The electron repulsion of NCl⁺ from energy bounds alone

NCl⁺ has a bond of 1.49 Å, with z pointing from N to Cl. Ĥ is the Coulomb Hamiltonian of 11 electrons (12 more are frozen) in 8 orbitals: 5σ² 6σ² 7σ² 2π⁴ 3π¹ of Hartree–Fock (ROHF) in cc-pVTZ, and the 2 virtual combinations closest to the STO-3G space. Its rounded integrals define a finite-basis problem, not the continuum one. Energies are in mEh, with totals counted from E(ROHF) = −513.489 Eh. The spin-averaged Fock levels are 5σ −1699 (54% on Cl), 6σ −1258 (60% on Cl), 7σ −955 (68% on N), 2π −920/−904, 3π −534/−272 and 8σ 80 (54% on Cl). Percentages are uncertified weights of orbitals on atoms and, below, of vectors in excitations i → a of the ROHF determinant (only the largest are listed).

ψ is the lowest of 252 ²B₁ states (in C₂v), and A is the electron repulsion, Σ1/r_ij over pairs of the 11 active electrons (in Eh). Operators are projected on these states. Enclose ⟨A⟩ in ψ from the concavity of the lowest energy of Ĥ + λA, using a sharp floor under the second level and these trial states, found anew at each λ in fixed orbitals: Ritz vectors in the Hartree–Fock determinant's Krylov spaces. Bounds are rounded outwards. Widths are taken from the printed bounds; other table entries, intermediate steps and diagnostics use unrounded values.

As exceptions, the worked example's bounds on ⟨A⟩, its δ, each λ* and ratios quoted in the text come from the printed numbers. The Ritz bound U is rounded up, and Temple's L down.

The ROHF value is 24.1. A's spectrum lies between A₋ = 22.74 and A₊ = 29.99. With ψ as a trial state, the lowest ²B₁ level of Ĥ + λ(A − 24.12) obeys E₀(λ) ≤ E₀(0) + λ(⟨A⟩ − 24.12). So ⟨A⟩ is enclosed by a Ritz bound U ≥ E₀(0) and Temple's L = E − σ²/(β − E) ≤ E₀(±λ), where E and σ are a trial state's mean energy and spread. β is the second level (at λ = 0, 91% 2π → 3π) rounded down, and is proved by an untimed Cholesky factorization after lifting the lowest state. λ is in mEh per Eh.

Krylov 6 (6 functions) has U = −89.92. At λ = 100, L = −101.509 − 31.023²/(130 + 101.509) ≈ −105.67, so ⟨A⟩ ≥ 24.12 + (−105.67 + 89.92)/100 ≈ 23.96. At λ = −100, L = −86.796 − 32.057²/(130 + 86.796) ≈ −91.54, so ⟨A⟩ ≤ 24.12 + (−89.92 + 91.54)/100 ≈ 24.14.
λ | E | σ | β | L | ⟨A⟩
−500 | −208.55 | 50.9 | −1 | −221.06 | ≤ 24.39
−200 | −94.18 | 35.0 | 117 | −99.98 | ≤ 24.18
−100 | −86.80 | 32.1 | 130 | −91.54 | ≤ 24.14
−50 | −87.19 | 31.0 | 133 | −91.55 | ≤ 24.16
−20 | −88.56 | 30.6 | 134 | −92.77 | ≤ 24.27
0 | −89.92 | 30.4 | 134 | −94.06 | –
20 | −91.62 | 30.4 | 133 | −95.73 | ≥ 23.82
50 | −94.77 | 30.5 | 132 | −98.86 | ≥ 23.94
100 | −101.51 | 31.0 | 130 | −105.67 | ≥ 23.96
200 | −120.00 | 33.4 | 119 | −124.68 | ≥ 23.94
500 | −206.28 | 51.3 | 55 | −216.37 | ≥ 23.86

Summed over excited states, the uncertified curvature −E₀″(0) is χ = 2×0.0689²/225 (91% 2π → 3π) + 2×0.143²/365 (73% 2π → 3π) + 2×0.368²/948 (47% 6σ → 8σ) + 2×0.212²/971 (41% 6σ 7σ → 3π²) + … ≈ 0.000856. If the uncertainty δ = U − L(0) = 4.14 and χ stayed constant, ±λ would give a width of 2δ/λ + χλ, which is least, 0.17, at λ* = √(8.28/0.000856) ≈ 98. Of the actual 0.18, rounding aside, about 50% comes from curvature, 41% from the errors of L and the rest from the error of U. Upper bounds E cannot replace L: doing so at λ = ±1 would claim [24.04305, 24.04389], and miss the true 24.04271.

For each trial space, trying round λ in a range set by λ*, the excitation gap and A's spread, and with the width in units of 0.0778, the distance from ROHF's 24.1205 to the uncertified true 24.0427:
trial | dimension | ms each | δ | λ* | best λ tried | lower | upper | width
ROHF | 1 | <0.1 | 960 | 1500 | ±200 | A₋ | 29 | 80
Krylov 2 | 2 | 0.2 | 120 | 530 | ±200 | 22.9 | 24.9 | 26
Krylov 4 | 4 | 0.3 | 17 | 200 | ±200 | 23.88 | 24.25 | 4.8
Krylov 6 | 6 | 0.5 | 4.1 | 98 | ±100 | 23.96 | 24.14 | 2.3
Krylov 8 | 8 | 0.6 | 0.49 | 34 | ±50 | 24.008 | 24.075 | 0.86
Krylov 12 | 12 | 0.8 | 0.017 | 6.3 | ±5 | 24.036 | 24.049 | 0.17
Krylov 16 | 16 | 1 | 0.00057 | 1.2 | ±1 | 24.0417 | 24.0437 | 0.026

From Krylov 6 to Krylov 16, δ shrinks 7200-fold and the width 90-fold. The ROHF value, 24.12048, is first excluded by Krylov 8, and Krylov 16 proves that correlation in this space lowers ⟨A⟩ by 0.0767 to 0.0788 Eh.

Varying N–Cl, with new orbitals but λ kept near its best value above, Krylov 16 gives:
N–Cl | ROHF value | β − U | δ | λ | lower | upper
1.30 Å | 25.454 | 300 | 4.1×10⁻⁵ | ±0.5 | 25.36272 | 25.36342
1.49 Å | 24.12 | 225 | 0.00057 | ±1 | 24.0417 | 24.0437
1.70 Å | 22.936 | 157 | 0.021 | ±5 | 22.853 | 22.866
2.00 Å | 21.632 | 89 | 1.3 | ±5 | 21.30 | 21.82
2.40 Å | 20.37 | 58 | 26 | ±5 | 15 | 26

So ⟨A⟩ falls at each step up to 2.00 Å.